A ring of 19 squares around 1/6 of a flux quantum

A B C D E F G
· H ○ ○ ○ I ·
· J K L ○ M ·
N O P Q R S ·

A flux f = 1/6 threads the hole ○, and the lettered unit squares are field-free, with Neumann walls. Bound the lowest eigenvalue λ₁ of the continuum magnetic Laplacian.

Bounds, including those on the difference between two levels, are rounded outwards (lower ones down, upper ones up). Gaps and that difference come from the printed bounds.

For an upper bound, let ψ have constant modulus, and let its phase change only across the strips from the hole to the outside: C, D, E, H, I, M and R of length 1; KP and LQ of length 2; JKL of length 3. They cross at right angles in K and L, and add like resistors, to Σ1/length = 25/3, so λ₁ ≤ (π/3)²/(19×25/3) ≤ 0.00693.

From below, split ψ into its means on the squares and a remainder, which costs at least π². That gives 1/λ₁ ≤ 1/a + 1/π², where a is the lowest level of the squares' graph Laplacian, with the phase π/3 on QR. Less 0.00462, that matrix has these Gaussian pivots:

square | neighbours | diagonal | pivot
A | B | 0.99538 | 0.995
B | A C H | 2.99538 | 1.991
C | B D | 1.99538 | 1.493
D | C E | 1.99538 | 1.326
E | D F | 1.99538 | 1.241
F | E G I | 2.99538 | 2.190
G | F | 0.99538 | 0.539
H | B J | 1.99538 | 1.151
I | F M | 1.99538 | 1.126
J | H K O | 2.99538 | 2.107
K | J L P | 2.99538 | 2.521
L | K Q | 1.99538 | 1.599
M | I S | 1.99538 | 1.097
N | O | 0.99538 | 0.995
O | J N P | 2.99538 | 1.399
P | K O Q | 2.99538 | 1.405
Q | L P R | 2.99538 | 1.055
R | Q S | 1.99538 | 1.048
S | M R | 1.99538 | 0.00017

All 19 are positive, so a > 0.00462 and λ₁ ≥ 0.00461. On Crouzeix–Raviart triangles of diameter h:

h | edges | Liu's bound | linear Ritz | gap/Ritz | time
1 | 131 | 0.00502 | 0.00600 | 16% | 20 ms
1/2 | 490 | 0.00526 | 0.00566 | 7.1% | 40 ms
1/4 | 1892 | 0.00537 | 0.00553 | 2.9% | 60 ms
1/8 | 7432 | 0.005418 | 0.005481 | 1.1% | 0.3 s

Given Liu's bound on a higher level, Lehmann–Goerisch with quartic elements encloses two.

f | graph bound | given | λ₁ | λ₂ | strips' bound
1/12 | 0.00115 | λ₃ ≥ 0.244 | 0.001368 to 0.001369 | 0.1471 to 0.1472 | π²/5700 ≤ 0.00174
1/6 | 0.00461 | λ₃ ≥ 0.264 | 0.005448 to 0.005449 | 0.1291 to 0.1292 | π²/1425 ≤ 0.00693
1/4 | 0.0102 | λ₃ ≥ 0.288 | 0.01214 to 0.01216 | 0.1086 to 0.1087 | 3π²/1900 ≤ 0.0156
1/3 | 0.0179 | λ₃ ≥ 0.311 | 0.02123 to 0.02124 | 0.08881 to 0.08882 | 4π²/1425 ≤ 0.0278
5/12 | 0.0271 | λ₃ ≥ 0.329 | 0.03185 to 0.03186 | 0.07144 to 0.07145 | π²/228 ≤ 0.0433
1/2 | 0.0332 | λ₃ ≥ 0.336 | 0.03881 to 0.03882 | 0.06218 to 0.06220 | 3π²/475 ≤ 0.0624

At f = 1/2 they avoid crossing by 0.0233 to 0.0234, and the lower quartic state has these probabilities, in percent and uncertified:

 6.4  5.7  3.5  1.4  0.2 <0.1  0.1
   ·  7.2    ○    ○    ○  0.6    ·
   ·  8.9  8.9  8.5    ○  2.1    ·
10.3  9.7  9.1  7.9  5.7  3.8    ·